Smearing bounds for a quantum plasma of two species

Point charges Z fill space on a rigid background of charge density −3/(4πr_s³), with Coulomb forces, in Hartree units. We bound the ground-state energy per particle, ε, at r_s = 0.04, 0.15, 1 and 8.

Species | Fixed share | Z | Mass | Statistics
A | 0.2 | 3 | 1 | Bose
B | 0.8 | 4 | 8 | Fermi, one flavour

Bounds are rounded outwards (lower ones down, upper ones up), and each species' trial energy is rounded up. Gaps come from the printed numbers.

Following Lieb and Narnhofer, smear each charge over a radius R, with a share Q(y) of it within yR. By Newton's theorem that lowers the repulsion, and with the self-energies Z²α/R added the electrostatic energy is positive. Here α = (1 + ∫₀¹Q²/y² dy)/2. The background costs ZβR²/(2r_s³) more, with β = ∫₀¹y² dQ. The best R = r_s∛(Zα/β) bounds the potential energy by −cZ^(5/3)/r_s, where c = (3/2)∛(α²β).

(a) The density ∝ y²(1 + 2y)(1 − y) has Q = (42/17)y⁵ + (35/17)y⁶ − (60/17)y⁷, so Q²/y² = (1764/289)y⁸ + (2940/289)y⁹ − (3815/289)y¹⁰ − (4200/289)y¹¹ + (3600/289)y¹². Then 2α = 1 + 196/289 + 294/289 − 3815/3179 − 350/289 + 3600/3757 = 51352/41327, and β = 30/17 + 105/68 − 140/51 = 115/204. So ∛(α/β) = 1.033 and c ≤ 0.9023.

(b) The density ∝ (1 + 2y)(1 − y) has Q = (20/11)y³ + (15/11)y⁴ − (24/11)y⁵, so Q²/y² = (400/121)y⁴ + (600/121)y⁵ − (735/121)y⁶ − (720/121)y⁷ + (576/121)y⁸. Then 2α = 1 + 80/121 + 100/121 − 105/121 − 90/121 + 64/121 = 170/121, and β = 12/11 + 10/11 − 120/77 = 34/77. So ∛(α/β) = 1.167 and c ≤ 0.9027.

(c) The density ∝ y(1 + 2y³) has Q = (7/15)y⁴ + (8/15)y⁷, so Q²/y² = (49/225)y⁶ + (112/225)y⁹ + (64/225)y¹². Then 2α = 1 + 7/225 + 56/1125 + 64/2925 = 1792/1625, and β = 14/45 + 56/135 = 98/135. So ∛(α/β) = 0.9124 and c ≤ 0.9065.

The uniform ball has α = β = 3/5 and c = 9/10, the best of these. Here ⟨Z^(5/3)⟩ = 0.2 × 6.24025 + 0.8 × 10.0794 = 9.31157, which one radius for all would raise to ∛(⟨Z²⟩²⟨Z⟩) = ∛(14.6² × 3.8) = 9.32173. Ideal Fermi seas bound the kinetic energy by (0.8 × 0.0775908)/r_s² = 0.0620726/r_s². From above, fermions take the best of a Fermi sea and a polarized determinant of Gaussians on a bcc lattice while bosons take a Bogoliubov state or a bcc crystal of Gaussians. The species are either mixed but independent, or apart in neutral domains, and the table has each one's energy per particle.

r_s | 0.04 | 0.15 | 1 | 8
ε ≥, uniform balls of one radius | −171.0 | −53.18 | −8.328 | −1.048
ε ≥, (a) | −171.3 | −53.26 | −8.340 | −1.050
ε ≥, (b) | −171.4 | −53.28 | −8.344 | −1.050
ε ≥, (c) | −172.3 | −53.52 | −8.379 | −1.055
ε ≥, uniform balls with R ∝ ∛Z | −170.8 | −53.12 | −8.319 | −1.047
A mixed | −24.6 (Bogoliubov) | −7.38 (Bogoliubov) | −1.989 (crystal) | −0.332 (crystal)
B mixed | −92.1 (crystal) | −40.11 (crystal) | −7.552 (crystal) | −1.022 (crystal)
ε ≤, mixed | −78.6 | −33.56 | −6.439 | −0.884
A apart | −42.1 (Bogoliubov) | −13.06 (Bogoliubov) | −2.992 (crystal) | −0.583 (crystal)
B apart | −93.4 (crystal) | −41.96 (crystal) | −7.969 (crystal) | −1.081 (crystal)
ε ≤, apart | −83.1 | −36.18 | −6.973 | −0.981
best gap/(0.9⟨Z^(5/3)⟩/r_s) | 42% | 30% | 16% | 6.3%